Ground state of 4 logarithmic charges on the interval (−1, 2) beside 3 fixed charges

4 classical unit charges move on the interval (−1, 2), with the pair energy −ln|x − x′|. Each also has the energy U(x) = −ln|x + 1| − 2 ln|x| − 5 ln|x − 2|, from a charge 1 fixed at −1, a charge 2 fixed at 0 and a charge 5 fixed at 2. Find the lowest energy E₀, and how many charges lie on each side of 0.

Bounds, including the cost of any other n, are rounded outwards (lower ones down, upper ones up). Gaps come from the printed bounds.

With the order fixed, and the number n of charges left of 0, every term is convex, so the energy lies above its tangent plane and a stationary point is that sector's minimum. Following Stieltjes, let y = Π(x − x_i). The force on x_i from the other mobile charges is y″/(2y′), and must equal U′ = −1/(x + 1) − 2/x − 5/(x − 2). So (x³ − x² − 2x)y″ + (16x² + 2x − 8)y′ vanishes at all 4 zeros of y, and is a multiple of y. The leading power fixes the factor as 76x + λ, with λ still free.

Moving 76xy to the left leaves a tridiagonal eigenvalue problem for λ:
1 ↦ −76x
x ↦ −60x² + 2x − 8
x² ↦ −42x³ + 2x² − 20x
x³ ↦ −22x⁴ − 36x²
x⁴ ↦ −4x⁴ − 56x³
The leading minors of λ minus this matrix, by the three-term recursion, are
λ
λ² − 2λ − 608
λ³ − 4λ² − 1804λ + 1216
λ⁴ − 4λ³ − 3316λ² + 4240λ + 919296
λ⁵ − 4564λ³ − 4096λ² + 3158784λ + 2179072

The last has 5 real roots. Each gives a y with a different n, as isolating its zeros in interval arithmetic shows, so every sector is covered. Σx and E use the unrounded zeros.
λ | Σx | zeros | n | E, at least
−60.313 | −2.56 | −0.931, −0.777, −0.555, −0.296 | 4 | −2.8439
−29.445 | −1.157 | −0.915, −0.721, −0.436, 0.915 | 3 | −6.6459
−0.69 | 0.15 | −0.889, −0.627, 0.585, 1.081 | 2 | −7.123673
28.909 | 1.496 | −0.836, 0.376, 0.764, 1.192 | 1 | −4.3625
61.54 | 2.979 | 0.252, 0.548, 0.898, 1.281 | 0 | 2.0050
Each sector attains its E, so −7.123673 ≤ E₀ ≤ −7.123672, with n = 2. Any other n costs at least 0.47 more. For n = 2, y ≈ x⁴ − 0.1505x³ − 1.336x² + 0.03040x + 0.3526.

Cluster bounds, for comparison. Averaging over all subsets of m charges, E is 12/(m(m − 1)) times the mean energy of a subset in the weaker field tU, with t = (m − 1)/3. The same equation gives a subset's minimum. The last column is the gap per pair, relative to the unit coupling.
m | t | best positions | minimum | factor | lower bound | gap
2 | 1/3 | −0.831, 0.892 | −1.86969 | 6 | −11.219 | 68%
3 | 2/3 | −0.891, −0.55, 0.909 | −4.18187 | 2 | −8.364 | 21%